Raising a lower bound with batches of operators: one B–C σ bond and one C–C π bond of vinylborane with its H4–C1–C2–B dihedral at 65°

Vinylborane (C₂H₅B, SMILES C=CB, with its heavy atoms numbered from the left), turned about its C1–C2 bond so that the dihedral H4–C1–C2–B is 65° (from 0°). Bond lengths in Å: C1–C2 1.33; C2–B 1.54. We keep 4 electrons in 4 localized RHF/6-31G* orbitals, and freeze the other 18. Filled in the mean field: 1 = σ(C2–B), 2 = π(C1–C2). Empty: 3 = π*(C1–C2), 4 = σ*(C2–B).

Let a_p and b_p remove an up and a down electron from orbital p, and E_pq = a_p†a_q + b_p†b_q. Then H = Σ h_pq E_pq + ½ Σ (pq|rs) (E_pq E_rs − δ_qr E_ps) is defined by these rounded integrals, with h_pq = h_qp and (pq|rs) = (qp|rs) = (rs|pq). Any others are set to zero. That can drop small repulsion integrals, apart from their mean field, which we add to h. With that and the rounding, this H is only a model of the active space. Energies are in millihartree.
h11 = −2074, h22 = −1563, h33 = −1281, h44 = −1088, h12 = −89, h13 = 30, h14 = −182, h23 = 221, h24 = −11, h34 = −52
(11|11) = 671, (11|22) = 400, (11|33) = 386, (11|44) = 583, (22|22) = 421, (22|33) = 441, (22|44) = 371, (33|33) = 509, (33|44) = 357, (44|44) = 557
(12|12) = 30, (13|13) = 25, (14|14) = 127, (23|23) = 122, (24|24) = 13, (34|34) = 14
(11|12) = 10, (11|13) = −20, (11|14) = 58, (11|23) = −111, (11|34) = −9, (22|12) = 11, (22|13) = −7, (22|14) = 66, (22|23) = −25, (22|24) = 6, (22|34) = −8, (33|12) = 7, (33|13) = −3, (33|14) = 83, (33|23) = 21, (33|24) = 8, (33|34) = −9, (44|12) = 12, (44|13) = −19, (44|14) = 32, (44|23) = −98, (44|34) = −10
(12|13) = −25, (12|14) = −5, (12|23) = −3, (12|24) = 8, (12|34) = −15, (13|14) = 3, (13|23) = 7, (13|24) = −10, (13|34) = 16, (14|23) = −36, (14|24) = 4, (14|34) = −7, (23|34) = 7, (24|34) = −11

E₀ is the lowest energy of this finite-basis H for 4 electrons with total spin 0. ⟨H⟩ is linear in the moments γ_pq = ⟨E_pq⟩ and Γ(pq|rs) = ⟨E_pq E_rs⟩ − δ_qr γ_ps, the spin-free one- and two-electron reduced density matrices (RDMs). As H is real, we can take the state to be real, with γ_pq = γ_qp and Γ(pq|rs) = Γ(rs|pq) = Γ(qp|sr). Minimizing ⟨H⟩ over all values of the moments that meet a chosen set of necessary conditions is a semidefinite program, and gives a lower bound (the variational 2-RDM method, or bootstrap).

Our operators are the excitations E_pq, the triplet excitations M_pq = √6 b_p†a_q, the singlet pairs S_pq = b_q a_p + b_p a_q, the triplet pairs T_pq = √6 a_q a_p, the hole pairs S† and T†, and c_p = √2 a_p and c†. The square roots only clear fractions. Averaging a state over all directions of its spin leaves γ and Γ unchanged, so we always do so, for trial states too. Then γ and Γ determine the averages of our operators' products.

The N-representability conditions that we impose are:
- Sum rules, two for the number of electrons and one for the total spin: Σ γ_pp = 4, Σ_r Γ(pq|rr) = 3γ_pq and Σ_r Γ(pr|rq) = 0.
- Box bounds: 0 ≤ γ_pp ≤ 2, 0 ≤ Γ(pp|qq) ≤ 4, and any other γ is within ±1 and Γ within ±2.
- ⟨A†A⟩ ≥ 0 for each single operator A above.
- The square O†O has ⟨O†O⟩ ≥ 0 for every real combination O of the operators in a chosen basis, so that their moment matrix ⟨A†B⟩ is positive semidefinite. It has a block for each type of operator, and the constant 1 counts as type E. Complete blocks give the P (S, T), Q (S†, T†) and G (E, M) conditions.

This H is small enough to diagonalize, so we do that first. To make a trial state, we take the main kets of the exact lowest state, and optimize and round their amplitudes. This trial state, which we don't normalize, gives an upper bound. In its kets, pq creates the singlet pair a_p†b_q† + a_q†b_p†, and pp creates a_p†b_p†.
ψ = 200|11 22⟩ − 40|11 33⟩ − 14|22 44⟩ + 5|11 23⟩ − 4|11 34⟩ − 3|12 33⟩ − 3|12 34⟩ − 3|22 33⟩ + 3|33 44⟩ + 2|14 23⟩ − 2|22 34⟩ − |11 44⟩
Its energy is U ≈ −4678.628, and its correlation energy, counted from its first ket, is 37. The orbitals hold 1.99, 1.92, 0.08 and 0.01 electrons. By the gap we mean U minus the lower bound, and by a gain or loss a rise or fall of the lower bound. We also solve with complete blocks beforehand, and use that bound and E₀ to judge our progress and decide when to stop.

We start with these operators in the basis:
Complete blocks: E
The bound is then −4709.5.

For a large molecule, one solve for each operator is too slow, so here we add batches of up to 6. A candidate is an operator or small group that would give its block a negative eigenvalue at the minimizer, and its square is that of the lowest eigenvector. In each round we shortlist up to 80 candidates, by cheap estimates that use ψ. Choices are made before rounding, and ties or very near ties are broken arbitrarily. Gains, losses and computed bounds follow from the rounded gaps, so a very small gain or loss shows as zero. Moments, matrix entries, weights and other diagnostics are each rounded from unrounded values, so they can disagree in the last digits, or show as zero when small. Numbers are computed in floating point unless they are called proved. Proved bounds are rounded outwards, and the windows between them come from the printed numbers, as do percentages. By the minimizer we mean the optimal moments, taken near their analytic centre if they aren't unique.

If a square averages to −v at the minimizer, forcing it up to zero should raise the bound by about kv²/2, where k is its stiffness. A new operator often gains more than that, since it allows other squares too. One extra solve gives the stiffness of every square: 1/k = gᵀ(∇²Φ)⁻¹g, where g is the gradient of that average with respect to the independent moments, and Φ = −μ Σ log det is the interior-point solver's barrier, summed over the blocks and scalar inequalities, at the central path's point with μ = gap/200.

Candidates can overlap, if they push the minimizer the same way. With C_ij = g_iᵀ(∇²Φ)⁻¹g_j, the overlap of two is C_ij/√(C_ii C_jj), and a batch's joint estimate is the maximum of w·v − wᵀCw/2 over weights w ≥ 0. We fill batches in several ways: by violation per operator, by estimate per operator, by whatever adds most to the joint estimate per operator, and by estimate within each of the two most promising blocks, if that gives a full batch that is new. To offset the factors √6, we divide the violations in blocks M, T and T† by 3 before comparing them. We then solve again for each batch and keep the best. The gains of single candidates and pairs are shown only for comparison, and the pairs are mostly those with the lowest and highest overlaps.

The dual solution is a certificate: it writes ⟨H⟩ as the bound plus nonnegative terms, such as weighted squares. A term's slack is its value in ψ, so the slacks add up to the gap and show where the bound, or ψ, falls short. In a tight certificate, an operator's square can therefore have a large weight only if the operator nearly annihilates ψ. A certificate's split into squares isn't unique, so squares that we quote in different places can come from different splits.

Round 1. The gap is 30.9.
Terms with most slack, taking at most one from each block: the square of E14 − 0.65 E23 − 0.24 E32 + 0.18 E41 + … with weight 226 has 8; the square of M23 with weight 19 has 5; the square of M14 with weight 83 has 2.6.
The candidates in any of the batches:
add | lowest eigenvector of the enlarged matrix | eigenvalue −v | eigenvector's square in ψ | k | kv²/2 | gain
M23, M32 | M23 − 0.3 M32 | −0.62 | 0.082 | 52 | 10 | 12.3
S22, S33 | S33 + 0.3 S22 | −0.41 | 0.053 | 120 | 10 | 12.3
S11†, S44† | S11† + 0.2 S44† | −0.11 | 0.035 | 1100 | 6.7 | 7.4
S22†, S33† | S22† + 0.3 S33† | −0.41 | 0.055 | 110 | 9.2 | 11.3
T14, T24 | 0.9 T14 − 0.5 T24 | −0.0091 | 0.0071 | 3800 | 0.2 | 0.4
Some pairs of them:
one | other | overlap | gain from both
M23, M32 | S22, S33 | 0.99 | 12.4
M23, M32 | S22†, S33† | 0.98 | 12.3
S22, S33 | T14, T24 | 0.00 | 12.7
S11†, S44† | T14, T24 | 0.04 | 7.7
The batches:
filled by | candidates | sum of estimates | joint estimate | gain
most violated | S22, S33; S22†, S33†; M23, M32 | 29.2 | 10 | 12.4
highest estimates | S22, S33; M23, M32; S22†, S33† | 29.2 | 10 | 12.4
best joint estimate | S22, S33; S11†, S44†; T14, T24 | 16.9 | 15 | 19.3
We keep S22, S33, S11†, S44†, T14 and T24. To see why S33 and S22 go together, note that S33|11 33⟩ = S22|11 22⟩. These kets have amplitudes −40 and 200 in ψ, so they cancel in S33 + 0.2 S22. Its square averages to 0.0026 in ψ, against 0.16 for S33 alone. The new certificate has S22 in the square of S33 + 0.22 S22, with weight 42, and its cross terms with S22 supply 37 of the coefficient 122 of Γ(23|23) in ⟨H⟩.

Round 2. The gap is 11.62.
Slack in each block or other part of the certificate, leaving out any that rounds to zero: box bounds 0.1, single operators 0.2, E 9.9, S 0.1, S† 0.9, T 0.4.
The off-diagonal moments that lower the minimizer's energy most, relative to ψ, are γ23 = 0.014 (0.038 in ψ; coefficient 442 in ⟨H⟩, counting every term with this moment), Γ(14|14) = −0.22 (−0.14 in ψ; coefficient 127 in ⟨H⟩), Γ(23|23) = −0.409 (−0.383 in ψ; coefficient 122 in ⟨H⟩) and Γ(13|13) = −0.14 (−0.03 in ψ; coefficient 25 in ⟨H⟩).
The candidates in any of the batches:
add | eigenvector | −v | in ψ | k | kv²/2 | gain
M14, M41 | M14 − 0.1 M41 | −0.050 | 0.013 | 1800 | 2.3 | 2.15
S11 | S33 + 0.2 S22 + 0.07 S11 | −0.018 | 0.014 | 2600 | 0.42 | 0.59
S11, S44 | 0.8 S44 + 0.6 S33 + 0.2 S22 + 0.1 S11 | −0.15 | 0.033 | 130 | 1.5 | 3.12
S13 | 0.9 S33 − 0.3 S13 + 0.2 S22 | −0.0084 | 0.010 | 1500 | 0.05 | 0.16
S23 | 0.8 S33 + 0.6 S23 + 0.2 S22 | −0.038 | 0.0034 | 1100 | 0.79 | 1.10
S24 | 0.9 S33 + 0.5 S24 + 0.2 S22 | −0.0091 | 0.0046 | 2200 | 0.09 | 0.20
S34 | 0.8 S33 − 0.6 S34 + 0.2 S22 | −0.014 | 0.0007 | 460 | 0.05 | 0.06
S44 | 0.8 S44 + 0.6 S33 + 0.2 S22 | −0.084 | 0.034 | 150 | 0.53 | 0.56
S12† | 0.7 S12† + 0.7 S11† + 0.09 S44† | −0.016 | 0.0059 | 760 | 0.10 | 0.12
S22†, S33† | 0.7 S22† + 0.6 S11† + 0.2 S33† + 0.1 S44† | −0.12 | 0.037 | 140 | 1.0 | 1.97
S33† | S11† + 0.1 S44† + 0.07 S33† | −0.019 | 0.020 | 2500 | 0.45 | 1.09
T23 | 0.8 T14 − 0.6 T23 + 0.2 T24 | −0.010 | 0.0015 | 8200 | 0.41 | 0.51
Some pairs of them:
one | other | overlap | gain from both
S11 | S33† | 0.93 | 1.23
S11, S44 | S22†, S33† | 0.64 | 3.73
S23 | S34 | 0.06 | 1.15
S24 | S44 | −0.39 | 1.20
The batches:
filled by | candidates | sum of estimates | joint estimate | gain
most violated | S44; S22†, S33†; S23; S11; S12† | 2.84 | 2.4 | 5.66
highest estimates | M14, M41; S23; S11, S44; S33† | 5.04 | 4.6 | 5.24
best joint estimate | M14, M41; S23; S33†; S44; T23 | 4.48 | 5.0 | 5.33
block S only | S23; S11, S44; S24; S13; S34 | 2.48 | 2.6 | 5.25
We keep S11, S23, S44, S12†, S22† and S33†. Note that S44|22 44⟩ = S11|11 22⟩. These kets have amplitudes −14 and 200 in ψ, so they cancel in S44 + 0.07 S11. Its square averages to 0.00014 in ψ, against 0.020 for S44 alone. The new certificate has S11 in the square of S44 + 0.29 S33 + 0.1 S11 + 0.08 S22 + …, with weight 56, and its cross terms with S11 supply 22 of the coefficient 127 of Γ(14|14) in ⟨H⟩.

Round 3. The gap is 5.96.
Terms with most slack: the square of E34 − 0.18 E14 − 0.16 E24 − 0.29 + … with weight 138 has 1.7; the square of T14 − 0.19 T24 with weight 124 has 0.43.
The candidates in any of the batches:
add | eigenvector | −v | in ψ | k | kv²/2 | gain
M14, M23, M32, M41 | 0.7 M14 − 0.7 M23 + 0.2 M32 − 0.1 M41 | −0.12 | 0.018 | 220 | 1.6 | 2.08
M14, M32, M41 | M14 − 0.09 M41 + 0.05 M32 | −0.026 | 0.012 | 4300 | 1.5 | 1.77
S12, S34 | 0.8 S34 − 0.5 S44 + 0.2 S33 − 0.2 S23 + … | −0.026 | 0.0073 | 1100 | 0.37 | 0.99
S13† | 0.6 S13† − 0.6 S12† − 0.4 S22† − 0.3 S11† + … | −0.0046 | 0.0049 | 5600 | 0.06 | 0.10
S23† | 0.8 S11† − 0.6 S23† − 0.2 S12† + 0.07 S44† + … | −0.016 | 0.0033 | 1000 | 0.13 | 0.24
S34† | 0.9 S12† − 0.3 S11† − 0.3 S22† − 0.1 S34† + … | −0.018 | 0.0085 | 2100 | 0.34 | 0.69
T13 | T14 − 0.2 T13 + 0.1 T24 | −0.0094 | 0.0035 | 19000 | 0.84 | 1.01
T23 | 0.8 T23 − 0.6 T14 − 0.2 T24 | −0.011 | 0.0011 | 17000 | 1.0 | 0.87
Some pairs of them:
one | other | overlap | gain from both
M14, M23, M32, M41 | S34† | 0.60 | 2.08
M14, M32, M41 | S34† | 0.59 | 1.80
M14, M32, M41 | T13 | 0.00 | 2.26
S23† | T23 | −0.34 | 1.45
The batches:
filled by | candidates | sum of estimates | joint estimate | gain
most violated | S34†; S23†; S12, S34; S13†; T23 | 1.90 | 2.2 | 2.37
highest estimates | T23; T13; M14, M32, M41; S34† | 3.68 | 3.1 | 2.90
best joint estimate | T23; T13; M14, M23, M32, M41 | 3.44 | 3.6 | 3.23
We keep M14, M23, M32, M41, T13 and T23. Note that M14|22 44⟩ = −M41|11 22⟩. These kets have amplitudes −14 and 200 in ψ, so they cancel in M14 − 0.07 M41. Its square averages to 0.0019 in ψ, against 0.031 for M14 alone. The new certificate has M41 in the square of M14 − 0.18 M23 − 0.08 M41 + 0.06 M32, with weight 46, and its cross terms with M41 supply 23 of the coefficient 127 of Γ(14|14) in ⟨H⟩.

Round 4. The gap is 2.726.
Terms with most slack: the square of E13 − 0.47 E12 − 0.41 E24 + 0.23 E43 + … with weight 98 has 0.7; the square of T14 + 0.55 T23 − 0.26 T24 − 0.15 T13 with weight 67 has 0.31.
The candidates in any of the batches:
add | eigenvector | −v | in ψ | k | kv²/2 | gain
M11 | 0.9 M14 − 0.4 M11 − 0.2 M23 − 0.07 M41 + … | −0.0022 | 0.0025 | 6200 | 0.015 | 0.036
M22 | 0.7 M22 + 0.7 M14 − 0.05 M41 + 0.04 M32 + … | −0.023 | 0.0041 | 660 | 0.17 | 0.172
M24 | 0.8 M23 − 0.6 M24 − 0.2 M32 − 0.1 M14 + … | −0.033 | 0.0034 | 170 | 0.093 | 0.135
M33 | 0.8 M14 − 0.6 M33 − 0.06 M41 + 0.03 M32 + … | −0.017 | 0.0036 | 860 | 0.12 | 0.168
S12 | 0.9 S33 + 0.4 S44 + 0.2 S22 − 0.03 S12 + … | −0.0019 | 0.0014 | 24000 | 0.043 | 0.065
S14 | 0.7 S14 − 0.5 S23 − 0.5 S33 − 0.2 S44 + … | −0.014 | 0.0016 | 6500 | 0.64 | 0.429
S24 | 0.7 S24 + 0.6 S44 + 0.4 S23 + 0.2 S33 + … | −0.020 | 0.0062 | 740 | 0.15 | 0.193
S34 | 0.7 S33 − 0.6 S34 + 0.4 S44 + 0.1 S22 + … | −0.027 | 0.0024 | 440 | 0.16 | 0.246
S13† | 0.8 S11† − 0.5 S13† + 0.2 S22† + 0.2 S12† + … | −0.0066 | 0.0043 | 2300 | 0.050 | 0.109
S14† | 0.6 S14† − 0.6 S12† − 0.5 S22† + 0.2 S11† + … | −0.0081 | 0.0017 | 4100 | 0.13 | 0.112
S23† | 0.7 S11† − 0.7 S23† + 0.06 S44† − 0.05 S12† + … | −0.039 | 0.0023 | 900 | 0.68 | 0.534
Some pairs of them:
one | other | overlap | gain from both
M22 | M33 | 0.90 | 0.174
M24 | S34 | 0.96 | 0.259
S12 | S14† | −0.17 | 0.178
S13† | S23† | −0.40 | 0.635
The batches:
filled by | candidates | sum of estimates | joint estimate | gain
most violated | S23†; S34; S24; S14; M24; S14† | 1.853 | 1.0 | 0.910
highest estimates | S23†; S14; M22; S34; S24; S14† | 1.93 | 1.1 | 0.878
best joint estimate | S23†; S13†; M33; S12; S14; M11 | 1.548 | 1.8 | 0.887
We keep M24, S14, S24, S34, S14† and S23†. Since M24 takes an electron from the nearly empty σ*(C2–B), it nearly annihilates ψ, and its square averages to only 0.0073 there. The new certificate has M24 in the square of M14 + 0.1 M24 − 0.09 M23 − 0.08 M41 + …, with weight 86, and its cross terms with M24 supply 4.1 of the coefficient 8 of Γ(14|24) in ⟨H⟩.

Round 5. The gap is 1.816.
Terms with most slack: the square of E12 + 0.83 E34 − 0.37 E21 − 0.33 E43 + … with weight 44 has 0.55; the square of T14 + 0.48 T23 − 0.15 T13 − 0.13 T24 with weight 75 has 0.23.
The candidates in any of the batches:
add | eigenvector | −v | in ψ | k | kv²/2 | gain
M11 | M14 − 0.2 M23 + 0.1 M24 − 0.08 M11 + … | −0.000033 | 0.0017 | 300000 | <0.001 | 0.001
M11, M22 | 0.7 M22 + 0.5 M14 + 0.5 M11 + 0.2 M23 + … | −0.010 | 0.0014 | 1200 | 0.060 | 0.090
M22 | 0.8 M14 + 0.6 M22 + 0.1 M23 − 0.06 M41 + … | −0.0057 | 0.0028 | 710 | 0.012 | 0.020
M31 | 0.9 M14 − 0.5 M23 + 0.1 M32 − 0.018 M31 + … | −0.0010 | 0.0021 | 31000 | 0.016 | 0.030
M33 | 0.8 M14 − 0.5 M33 + 0.2 M23 + 0.07 M24 + … | −0.0054 | 0.0030 | 830 | 0.012 | 0.021
M33, M44 | 0.6 M33 − 0.5 M14 + 0.5 M44 − 0.2 M23 + … | −0.010 | 0.0013 | 1300 | 0.065 | 0.090
M34 | 0.9 M14 − 0.3 M34 + 0.1 M24 − 0.07 M41 + … | −0.0016 | 0.0033 | 6700 | 0.009 | 0.023
S12 | 0.7 S33 + 0.5 S34 + 0.3 S14 − 0.05 S12 + … | −0.0037 | 0.0019 | 7400 | 0.051 | 0.054
S13 | 0.8 S33 + 0.4 S14 + 0.3 S24 − 0.1 S13 + … | −0.00085 | 0.0029 | 33000 | 0.012 | 0.021
S13† | 0.7 S11† − 0.6 S13† − 0.3 S14† + 0.2 S22† + … | −0.0039 | 0.0044 | 2700 | 0.021 | 0.041
S34† | 0.8 S11† + 0.6 S22† + 0.1 S33† + 0.05 S34† + … | −0.0023 | 0.00067 | 9400 | 0.025 | 0.049
Some pairs of them:
one | other | overlap | gain from both
M11 | M33, M44 | −0.24 | 0.093
M11, M22 | M33, M44 | 0.99 | 0.093
M22 | M33 | 0.96 | 0.021
M33 | S12 | −0.04 | 0.073
The batches:
filled by | candidates | sum of estimates | joint estimate | gain
most violated | S13†; S12; S34†; M22; M33; S13 | 0.133 | 0.12 | 0.193
highest estimates | S12; M33, M44; M11, M22; S34† | 0.201 | 0.15 | 0.341
best joint estimate | S12; M33, M44; S13†; S34†; M11 | 0.162 | 0.19 | 0.344
block M only | M33, M44; M11, M22; M31; M34 | 0.150 | 0.089 | 0.153
We keep M11, M33, M44, S12, S13† and S34†. The new certificate has M33 in the square of M33 + 0.7 M44 − 0.49 M23 − 0.22 M14 + 0.009 M41 + …, with weight 25, and its cross terms with M33 supply 21 of the coefficient 32 of Γ(13|34) in ⟨H⟩.

With 30 operators added, the bound is −4680.100 and the gap is 1.472. We stop here, because little is left to gain in this way.

To judge what completing one block would gain, we can add up kv²/2 over the negative eigenvectors that it would have at the last minimizer:
block | lowest eigenvalue | Σ kv²/2 | gain
M | −0.0027 | 0.062 | 0.089
S | −0.00018 | 0.002 | 0.005
S† | −0.00012 | 0.001 | 0.003
T | −0.00042 | 0.005 | 0.012
T† | −0.00042 | 0.005 | 0.012
Completing every block, which gives all of P, Q and G, would leave a gap of 1.378. Adding the T1 and T2 conditions as well, ⟨O†O + OO†⟩ ≥ 0 for every cubic O, would leave 0.160.

Call an orbital full if it holds over 1.5 electrons in ψ, empty if under 0.5, and otherwise half-full. This is what the bound loses when a whole class of operators is taken out of the basis, leaving aside the constant and any linear operators:
block | takes electrons from | puts them into | operators | loss
E | full | full | 4 | 2.10
E | empty | full | 4 | 56.5
E | full | empty | 4 | 44.5
E | empty | empty | 4 | 2.56
M | full | full | 1 | 0.021
M | empty | full | 3 | 1.285
M | full | empty | 2 | 1.197
M | empty | empty | 2 | 0.193
S | full, full | – | 3 | 1.072
S | empty, full | – | 3 | 0.118
S | empty, empty | – | 3 | 1.072
S† | – | full, full | 3 | 1.82
S† | – | empty, full | 3 | 0.218
S† | – | empty, empty | 3 | 1.70
T | empty, full | – | 4 | 0.788

The sum-of-squares certificate for the conditions that we chose, rounded to rational numbers and verified in exact arithmetic, proves E₀ ≥ −4680.101. These are some of its main squares:
weight | operator | slack
382 | E14 + 0.14 E33 + 0.11 E22 − 0.23 + … | 0.19
127 | E23 + 0.82 E33 + 0.77 E22 − 1.61 + … | 0.15
104 | M14 + 0.13 M24 − 0.08 M41 − 0.07 M23 + … | 0.09
61 | S33 + 0.2 S22 + 0.19 S44 + 0.04 S14 + … | 0.04
50 | S11† + 0.28 S22† + 0.25 S14† − 0.18 S23† + … | 0.03
44 | E12 − 0.95 E33 + 0.91 E34 + 1.74 + … | 0.49
The sum E22 + E33 counts the electrons in π(C1–C2) and π*(C1–C2) together, and that number fluctuates much less than its parts: its variance is 0.0023 in ψ, against 0.15 for E33 alone.

With the trial state, we have proved −4680.101 ≤ E₀ ≤ −4678.628, a window of 1.473, or 4.0% of ψ's correlation energy. Our earlier diagonalization gave E₀ ≈ −4678.788, so the lower bound is off by 1.313 and the upper by 0.160.